Testing a 2-RDM bound against second-order perturbation theory: 6 electrons in 5 orbitals of formaldehyde oxide with the three bonds at C in one plane

Formaldehyde oxide (CH₂O₂, SMILES C=[O+][O-], with its heavy atoms numbered from the left), with the three bonds at C in one plane. Bond lengths in Å: C–O2 1.25; C–H4 1.08. We keep 6 electrons in 5 localized RHF/6-31G orbitals, and freeze the other 18. Filled in the mean field: 1 = σ(C–H4), 2 = π(C–O2), 3 = p(O3). Empty: 4 = π*(C–O2), 5 = σ*(C–H4).

H = Σ h_pq E_pq + ½ Σ (pq|rs)(E_pq E_rs − δ_qr E_ps), where E_pq = a_p†a_q + b_p†b_q, and a and b annihilate up and down electrons. Our bounds are for this finite model, defined by these rounded integrals, with h_pq = h_qp, (pq|rs) = (qp|rs) = (rs|pq) and all others zero. All energies are in millihartree.
h11 = −2675, h22 = −2574, h33 = −2240, h44 = −2200, h55 = −1725, h15 = −187, h23 = −104, h24 = 60, h34 = 42
(11|11) = 708, (11|22) = 353, (11|33) = 239, (11|44) = 430, (11|55) = 647, (22|22) = 596, (22|33) = 330, (22|44) = 508, (22|55) = 347, (33|33) = 688, (33|44) = 336, (33|55) = 233, (44|44) = 514, (44|55) = 414, (55|55) = 646
(12|12) = 13, (13|13) = 4, (14|14) = 33, (15|15) = 158, (23|23) = 15, (24|24) = 154, (25|25) = 8, (34|34) = 68, (35|35) = 2, (45|45) = 20
(11|15) = 15, (11|23) = −34, (11|24) = 93, (11|34) = −68, (22|15) = 70, (22|23) = 18, (22|24) = −116, (22|34) = −46, (33|15) = 21, (33|23) = 33, (33|24) = −46, (33|34) = 134, (44|15) = 94, (44|23) = −9, (44|24) = −10, (44|34) = −52, (55|15) = −19, (55|23) = −30, (55|24) = 80, (55|34) = −63
(12|13) = −7, (12|14) = 21, (12|25) = 9, (12|35) = −4, (12|45) = 14, (13|14) = −11, (13|25) = −4, (13|35) = 2, (13|45) = −7, (14|25) = 14, (14|35) = −7, (14|45) = 23, (15|23) = −12, (15|24) = 29, (15|34) = −25, (23|24) = −41, (23|34) = 16, (24|34) = −24, (25|35) = −4, (25|45) = 11, (35|45) = −6

To see why a bound on the energy E of the lowest singlet is loose, we weaken the correlation. Let F = Σ ε_p n_p, where ε is the diagonal of the Fock matrix, and replace H by F + λ(H − F). Does the bound get the energy right to second order in λ, and which conditions make it do so? The variational 2-RDM (two-electron reduced density matrix) lower bound, or bootstrap, is a semidefinite program. Its unknowns are the one- and two-body moments (expectation values), and it minimizes ⟨H⟩ under conditions that the true state meets. The moments that it finds, the minimizer, need not be those of any state. They can be taken real, and averaged over spin rotations and the changes of orbitals' signs that leave H unchanged. We start with the sum rules ⟨N⟩ = 6, ⟨E_pq N⟩ = 6⟨E_pq⟩ and ⟨S²⟩ = 0, and with ⟨O†O⟩ ≥ 0 for every O that removes two electrons (the P condition), adds two (Q) or moves one (G). At each step we try further conditions, shortlist them by their results, and from that list keep the cheapest that gains at least two thirds as much as the best, as λ → 0 when we aim at weak coupling and otherwise at λ = 1.

For orbital 1, say, α1 = a1†a1, β1 = b1†b1, α1′ = 1 − α1, n1 = E11, m1 = 2 − n1, S1 is its spin, and z1, s1 and d1 project on zero, single and double occupation. A configuration lists the number of electrons in each orbital. The upper bound comes from a trial state, here the lowest singlet eigenvector, at −9420.856. Its main configurations, with their weights rounded down, are 22200 92.4%, 20220 3.6%, 21120 1.4%, 22020 0.85%, 02202 0.68%, 22110 0.32%. Numbers are computed in floating point unless they are called proved. Proved bounds are rounded outwards. Unproved energies and gains can be off by 1 in their last digit, as we round them so that they add up. Working uses the printed numbers, an expectation value given without working uses the unrounded moments, and a 0 may be a small number rounded.

The ε_p = h_pp + Σ_i [2(pp|ii) − (pi|pi)], summed over filled i, are −800, −640, −433, 93 and 561. The mean-field determinant has ⟨H⟩ = −9362.
Second-order perturbation theory lowers the energy by λ² times the sum over excitations of a squared matrix element divided by the rise in F. That is 154²/1466 ≈ 16.18 for 22→44, 158²/2722 ≈ 9.17 for 11→55, 68²/1052 ≈ 4.40 for 33→44, 4(14² − 14·29 + 29²)/2094 ≈ 1.21 for 12→45, 4(7² − (−7)·(−25) + 25²)/1887 ≈ 1.06 for 13→45, 2·24²/1259 ≈ 0.92 for 23→44, 33²/1786 ≈ 0.61 for 11→44 and 0.05 for the rest, which add up to 33.60.

At λ = 1, ½ and ¼, the lowest singlet's energy less the determinant's, divided by λ², is −58.856, −41.759 and −37.061. The gaps that P, Q and G leave, divided by λ², are 2.089, 1.314 and 1.058. Their limit as λ → 0 comes from another semidefinite program, for the first- and second-order changes in the moments, and is 0.895. It isn't zero, so P, Q and G get even the second-order energy wrong.

Step 1. We aim at weak coupling, and look at λ = ¼, with the lowest eigenvector there as the trial state. We show a few of the moments, rounded, in units of 10⁻⁶. We mostly pick ones that differ a lot from the trial state's, or that a test below depends on.
moment | meaning | trial state | minimizer
m1 | holes in σ(C–H4) | 626 | 638
z1 | σ(C–H4) empty | 272 | 299
m1m2 | holes in σ(C–H4) times holes in π(C–O2) | 43 | 191
m1n5 | holes in σ(C–H4) times electrons in σ*(C–H4) | 1079 | 1213
n4n5 | electrons in π*(C–O2) times electrons in σ*(C–H4) | 83 | 306
S1·S4 | spin correlation of σ(C–H4) and π*(C–O2) | 19 | 29
E51² | a pair from σ(C–H4) to σ*(C–H4) | −31577 | −33235
Against the trial state, the minimizer changes the terms of H that move no electrons by +0.071. Among the others, it saves most on moving a pair from σ(C–H4) to σ*(C–H4) (−0.065), then two electrons from σ(C–H4) and π(C–O2) to π*(C–O2) and σ*(C–H4) (−0.028), then a pair from π(C–O2) to π*(C–O2) (−0.023).

To leading order, a double excitation's probability is the square of its amplitude, the moment that moves two electrons from given filled to given empty spin orbitals. So the sum of those squares, divided by half the number of excited electrons, should be at most 1 to that order. It is 0.997 in the trial state and 1.026 in the minimizer, which gets more amplitude than it pays for in excited electrons.

To find the numbered tests, we scan thousands of simple inequalities at the minimizer, and pick a few that it breaks, favouring short ones with a large estimated gain.

(1) X = α5 + β5 − α1′ takes integer values, so X(X − 1) ≥ 0.
⟨½X(X − 1)⟩ = ⟨α1′ − α1′α5 − α1′β5 + α5β5⟩ = 319 − 316 − 291 + 280 = −8, which is impossible. The trial state gives 24.2. Mixing in 8/32.2 ≈ 25% of the trial state would repair it, so alone it can close at most that much of the gap.

(2) W = S1·S5 − S1·S4 vanishes unless σ(C–H4) has an unpaired electron. If only orbital 5 has one too, W ≥ −¾, and if only 4 has, W ≥ −¼. If both have, W is 0 in the quartet and ±½√3 in the doublets. So, rounding down, W ≥ −⅞ s1.
⟨⅞ s1 + S1·S5 − S1·S4⟩ = ⅞(41) + (−38) − 29 ≈ −31, which is impossible. The trial state gives 7.9.

Erdahl's T1 condition is ⟨O†O + OO†⟩ ≥ 0 for any sum O of products of three annihilators. The three-body terms cancel. T2 is like T1, but for products of a creator followed by two annihilators. T2′ extends T2 by letting each of its two squares add its own single annihilators, on any of the same orbitals, to O. Braces limit O to some orbitals. Three sets in braces give the orbitals for each of O's three factors. Doublet or quartet limits O to that spin. We can ask that a few orbitals have a positive reduced density matrix, with only the electron numbers and spins that the other orbitals can complete. Its higher moments are new unknowns, shared with any other condition on those orbitals.
A condition's cost is its number of Lagrange multipliers: one for an equation or inequality, and r(r + 1)/2 for each spin block with r rows, which makes 1000 for P, Q and G.
Several candidates are chosen in advance, with each factor on all the filled or all the empty orbitals. They include two blocks of T2′ that we already expect, together, to get the second order right. To search for good orbitals for another condition, we estimate the gains of many choices at the λ that we look at, solve with up to three of the most promising, and list the best at that λ. Other candidates may just take the orbitals of a numbered test. In all we solve with 18 conditions, and list 13.
condition | cost | gap/λ² at 1 | at ½ | at ¼ | as λ → 0
(1) alone | 1 | 2.088 | 1.292 | 1.031 | 0.874
T2 on {1,2,3}†{4,5}{4,5} | 84 | 2.089 | 1.314 | 1.058 | 0.895
density matrix of {1,4,5} | 91 | 0.946 | 0.244 | 0.154 | 0.161
T1 on {1,2,3}{1,2,3}{4,5} | 192 | 1.006 | 0.558 | 0.529 | 0.522
T1 on {1,2,4,5} | 220 | 0.637 | 0.483 | 0.446 | 0.439
T2′ on {1,2,3}†{4,5}{4,5} | 259 | 1.270 | 0.431 | 0.215 | 0.094
T1 on {1,2}{4,5}{1,2,3,4,5} | 336 | 0.647 | 0.378 | 0.337 | 0.329
T2′ on {4,5}†{1,2,3}{1,2,3} | 427 | 1.483 | 0.691 | 0.455 | 0.322
density matrix of {1,2,4,5} | 475 | 0.114 | 0.026 | 0.006 | 0.000
T2′ on {1,2,4}†{1,5}{2,5} | 480 | 1.116 | 0.585 | 0.489 | 0.433
T2′ on {1,2,3}†{4,5}{4,5} plus T2′ on {4,5}†{1,2,3}{1,2,3} | 686 | 1.173 | 0.381 | 0.152 | 0.000
doublet T1 | 820 | 0.159 | 0.036 | 0.008 | 0.001
T2 on {1,2,3}†{1,2,3}{4,5} | 837 | 0.718 | 0.109 | 0.023 | 0.008
The cheapest that gets the second order right, to these digits, is the density matrix of {1,2,4,5}. We keep the density matrix of {1,4,5}.

Step 2. We aim at weak coupling, and look at λ = ¼, with the lowest eigenvector there as the trial state.
moment | meaning | trial state | minimizer
z1 | σ(C–H4) empty | 272 | 275
n4n5 | electrons in π*(C–O2) times electrons in σ*(C–H4) | 83 | 164
S1·S5 | spin correlation of σ(C–H4) and σ*(C–H4) | −45 | −52
S4·S5 | spin correlation of π*(C–O2) and σ*(C–H4) | −35 | −12
E41E53 | electrons from σ(C–H4) to π*(C–O2) and from p(O3) to σ*(C–H4) | −2547 | −5935

The ratio of squared amplitudes to excited pairs is now 1.004.

(3) This tests the amplitude for moving two electrons from σ(C–H4) and π*(C–O2) to π(C–O2) and σ*(C–H4) with the T2 operators u = b1†a1a5 and v = b2†a1a4, writing (u,v) for ⟨u†v + vu†⟩.
(u,u) = ⟨α1β1′α5 + α1′β1α5′⟩ = ⟨α1′ − α1′β1′ − α1′α5 + β1′α5⟩ = 315 − 275 − 291 + 256 = 5
(v,v) = ⟨α1β2′α4 + α1′β2α4′⟩ = ⟨α1′ − α1′β2′ − α1′α4 + β2′α4⟩ = 315 − 28 − 60 + 922 = 1149
(u,v) = ⟨−a5†b2†b1a4⟩ = 106
For O = 11u − v, (O,O) = 121(5) + 1149 − 22(106) = −578, which is impossible. The trial state gives 300. So alone it can close at most 578/878 ≈ 66% of the gap.

We solve with 14 conditions, and list 9.
condition | cost | gap/λ² at 1 | at ½ | at ¼ | as λ → 0
(3) alone | 1 | 0.829 | 0.204 | 0.120 | 0.123
T1 on {1,2,3}{4,5}{4,5} | 84 | 0.620 | 0.157 | 0.088 | 0.070
T1 on {1,2,4,5} | 220 | 0.394 | 0.148 | 0.097 | 0.102
T2′ on {4,5}†{1,2,3}{1,2,3} | 427 | 0.737 | 0.182 | 0.080 | 0.041
T1 on {1,5}{1,2,3,4}{2,3,4,5} | 573 | 0.175 | 0.051 | 0.017 | 0.006
T2′ on {1,4,5}†{1,5}{1,2,5} | 573 | 0.564 | 0.189 | 0.110 | 0.105
T2 on {1,4,5}†{1,5}{2,4,5} | 681 | 0.420 | 0.139 | 0.076 | 0.070
T2′ on {1,2,3}†{4,5}{4,5} plus T2′ on {4,5}†{1,2,3}{1,2,3} | 686 | 0.684 | 0.147 | 0.051 | 0.000
T2 on {1,2,3}†{1,2,3}{4,5} | 837 | 0.512 | 0.076 | 0.017 | 0.008
The cheapest that gets the second order right, to these digits, is T2′ on {1,2,3}†{4,5}{4,5} plus T2′ on {4,5}†{1,2,3}{1,2,3}. We keep T2′ on {4,5}†{1,2,3}{1,2,3}.

Step 3. We aim at full strength, and look at λ = 1. The unit is now 10⁻⁴.
moment | meaning | trial state | minimizer
d5 | σ*(C–H4) doubly occupied | 75 | 82
m1n4 | holes in σ(C–H4) times electrons in π*(C–O2) | 62 | 123
n4n5 | electrons in π*(C–O2) times electrons in σ*(C–H4) | 50 | 107
E21E54 | electrons from σ(C–H4) to π(C–O2) and from π*(C–O2) to σ*(C–H4) | −258 | −303
E41E52 | electrons from σ(C–H4) to π*(C–O2) and from π(C–O2) to σ*(C–H4) | −367 | −470
Against the trial state, the minimizer changes the terms of H that move no electrons by +1.84. Among the others, it saves most on moving an electron from σ(C–H4) to σ*(C–H4) (−0.57), then two electrons from σ(C–H4) and π(C–O2) to π*(C–O2) and σ*(C–H4) (−0.49), then a pair from σ(C–H4) to σ*(C–H4) (−0.32).

(4) This tests the amplitude for moving two electrons from σ(C–H4) and π*(C–O2) to π(C–O2) and σ*(C–H4) with the T2 operators u = b5†a1a5 and v = b4†a2a5.
(u,u) = ⟨α1α5β5′ + α1′α5′β5⟩ = ⟨α5 − α1′α5 + α1′β5 − α5β5⟩ = 93 − 90 + 85 − 82 = 6
(v,v) = ⟨α2β4′α5 + α2′β4α5′⟩ = ⟨α5 + α2′β4 − α2′α5 − β4α5⟩ = 93 + 449 − 18 − 30 = 494
(u,v) = ⟨−a2†b5†b4a1⟩ = 73
For O = 7u − v, (O,O) = 49(6) + 494 − 14(73) = −234, which is impossible. The trial state gives 133.

We solve with 8 conditions, and list 5.
condition | cost | gap/λ² at 1 | at ½ | at ¼ | as λ → 0
T1 on {1,2,3}{4,5}{4,5} | 84 | 0.601 | 0.141 | 0.059 | 0.025
density matrix of {1,2,4,5} | 475 | 0.114 | 0.026 | 0.006 | 0.000
T2′ on {2,3,4} | 606 | 0.735 | 0.181 | 0.079 | 0.041
T2 on {1,2,3}†{1,2,3}{4,5} | 837 | 0.502 | 0.076 | 0.016 | 0.003
T2 on {1,2,4,5}†{1,5}{1,2,4} | 1200 | 0.397 | 0.101 | 0.041 | 0.014
The cheapest that gets the second order right, to these digits, is the density matrix of {1,2,4,5}. We keep the density matrix of {1,2,4,5}.

At λ = 1 the gap is now 0.114, and the error in the second-order energy has gone from 0.895 to 0.000. Leaving out each addition in turn would lose 0.000, 0.000 and 0.623 at λ = 1. For comparison, P, Q and G would leave 0.159 with all of T1 at a cost of 875, or 0.007 with all of T2′ at a cost of 10455.

For the conditions that we kept, the Lagrange multipliers write H as a constant plus terms with nonnegative expectation values (a sum-of-squares certificate, too long to print). Rounding them and the trial state, checking in exact arithmetic and rounding the result outwards proves −9420.971 ≤ E ≤ −9420.856.
Evaluating the certificate in the trial state shows where the remaining gap is, rounded so as to add up: 0.003 in P, 0.028 in Q, 0.073 in G, 0.001 in the density matrix of {1,4,5} and 0.009 in the density matrix of {1,2,4,5}. The other condition has under 0.001.